Casimir inequalities for the spin-(½, 5/2, 5/2) Heisenberg chain with pendant triangles

Each cell n ∈ ℤ has spins aₙ, bₙ and cₙ of lengths ½, 5/2 and 5/2 (ħ = 1), and

H = Σₙ [2 (aₙ·aₙ₊₁ + aₙ·bₙ + aₙ·cₙ) + bₙ·cₙ].

Bound the ground-state energy per cell, e, in exact rationals by adding angular momenta.

Bounds and percentage ranges are rounded outwards (lower ends down, upper ends up). The gap and percentages come from the printed bounds.

Averaged over n, let x = ⟨aₙ·aₙ₊₁⟩, y = ⟨aₙ·bₙ + aₙ·cₙ⟩/2 and z = ⟨bₙ·cₙ⟩, so that e = 2x + 4y + z. A block here is two groups of spins, with one coupling inside each and one between them. The pairs in a group of total length A add up to [A(A + 1) − Σs(s + 1)]/2, and groups of lengths A ≥ B have a scalar product in [−B(A + 1), AB]. A block's lowest level, averaged over its images under the lattice's symmetries, is a linear inequality on the means, and a linear program combines these.

Single bonds give x ≥ −3/4, y ≥ −7/4 and z ≥ −35/4, so e ≥ −3/2 − 7 − 35/4 = −69/4 = −17.25.

Blocks of three spins:
- a₂·(a₁ + a₃) ≥ −½×(1 + 1), so x ≥ −1/2 (the last optimum had −3/4).
- (a₁ + b₁ + c₁)² ≥ 3/4 (spin ½ or more) puts its three pairs' sum at or above (3/4 − 3/4 − 2×35/4)/2, so 2y + z ≥ −35/4 (was −49/4).
- With b₁ + c₁ of length 0, 1, 2, 3, 4 or 5, 4 a₁·(b₁ + c₁) + b₁·c₁ is at least −35/4, −47/4, −47/4, −43/4, −35/4 or −23/4, so 8y + z ≥ −47/4 (was −91/4).
Then e = 2x + (2/3)(2y + z) + (1/3)(8y + z) ≥ −1 − 35/6 − 47/12 = −43/4 = −10.75. An optimal point is x = −1/2, y = −1/2, z = −31/4. Such blocks of four, five or six gain nothing in x, y and z alone.

Bring in the uncoupled p = ⟨aₙ·bₙ₊₁ + aₙ·cₙ₊₁ + bₙ·aₙ₊₁ + cₙ·aₙ₊₁⟩/4, which must cancel in the end:
- With b₁ + c₁ + a₂ of length ½, 3/2, 5/2, 7/2, 9/2 or 11/2, 3 a₁·(b₁ + c₁ + a₂) + b₁·c₁ + b₁·a₂ + c₁·a₂ is at least −11, −11, −10, −8, −5 or −1, so 3x + 6y + z + 2p ≥ −11.
- With b₁ + c₁ of length 0, 1, 2, 3, 4 or 5, −2 a₂·(b₁ + c₁) + b₁·c₁ is at least −35/4, −35/4, −31/4, −23/4, −11/4 or 5/4, so z − 4p ≥ −35/4.
Then e = (2/3)(3x + 6y + z + 2p) + (1/3)(z − 4p) ≥ −22/3 − 35/12 = −41/4 = −10.25. An optimal point is x = −1/2, y = −1/4, z = −33/4, p = 1/8.

All two-group blocks of up to six among seven consecutive spins (ordered a₁, b₁, c₁, a₂, …), with 10 unknowns, stay at −41/4. The uncoupled p was picked with hindsight, by trying subsets of the means in this program's certificate.

From above, take products of blocks in which two groups at full length are coupled to their least total spin. The projection theorem gives the moments, and a bond between blocks has their product. Periods of 1, 2 and 3 cells were searched.
- Single spins, repeated every two cells: point a₁, c₁, b₂ up and b₁, a₂, c₂ down. Then x = −1/4, y = (−2×5/4 + 2×5/4)/4 = 0 and z = −25/4, so e ≤ −27/4 = −6.75.
- Pairs, repeated every two cells: couple a₁ with a₂ to a singlet, so that ⟨a₁·a₂⟩ = −3/4; couple b₁ with c₁ to a singlet, so that ⟨b₁·c₁⟩ = −35/4; likewise b₂ with c₂. Then x = (−3/4 + 0)/2 = −3/8, y = 0 and z = −35/4, so e ≤ −19/2 = −9.5.
- Up to five spins: nothing lower was found.

Numerically, locally translation-invariant density matrices on 7 spins certify e ≥ −10.092 (4 s for the best cluster tried), and a matrix-product state of bond dimension 32 certifies e ≤ −10.016 (3 s). The gap between the rational bounds −41/4 and −19/2 is 0.750, about 7.5% of |e| ≈ 10.016. By the numerical bounds, the rational lower bound's own error is 21 to 32% of that gap.

The matrix-product state has x = −0.2162, y = −0.4585, z = −7.7499 and p = 0.1843 (uncertified). Its excess over −41/4, which includes its own error, is the sum of each inequality's slack times its multiplier:

inequality | slack | multiplier | product
3x + 6y + z + 2p ≥ −11 | 0.2191 | 2/3 | 0.1461
z − 4p ≥ −35/4 | 0.2629 | 1/3 | 0.0876

These products, from the rounded means, add up to 0.2337.

With coupling J on the z bonds, e = 2x + 4y + Jz. Keep to coupled pairs. Other blocks then matter too:
- With b₁ + c₁ of length 0, 1, 2, 3, 4 or 5, 10 a₁·(b₁ + c₁) + b₁·c₁ is at least −35/4, −71/4, −83/4, −91/4, −95/4 or −95/4, so 20y + z ≥ −95/4.
- a₂·(a₁ + b₂ + c₂ + a₃) ≥ −½×(6 + 1), so x + y ≥ −7/4.
- a₁·(b₁ + c₁ + a₂) ≥ −½×(11/2 + 1), so x + 2y ≥ −13/4.
- With b₁ + c₁ of length 0, 1, 2, 3, 4 or 5, 8 a₁·(b₁ + c₁) + b₁·c₁ is at least −35/4, −63/4, −71/4, −75/4, −75/4 or −71/4, so 16y + z ≥ −75/4.
- With b₁ + c₁ of length 0, 1, 2, 3, 4 or 5, 6 a₁·(b₁ + c₁) + b₁·c₁ is at least −35/4, −55/4, −59/4, −59/4, −55/4 or −47/4, so 12y + z ≥ −59/4.

J | optimal x, y, z | e ≥
0 to 1/10 | −1/4, −3/2, 25/4 | −13/2 + (25/4)J
1/10 to 1/4 | −1/2, −5/4, 5/4 | −6 + (5/4)J
1/4 to 1/3 | −1/2, −1, −11/4 | −5 − (11/4)J
1/3 to 1/2 | −1/2, −3/4, −23/4 | −4 − (23/4)J
1/2 to 2 | −1/2, −1/2, −31/4 | −3 − (31/4)J
2 to 8 | −1/2, 0, −35/4 | −1 − (35/4)J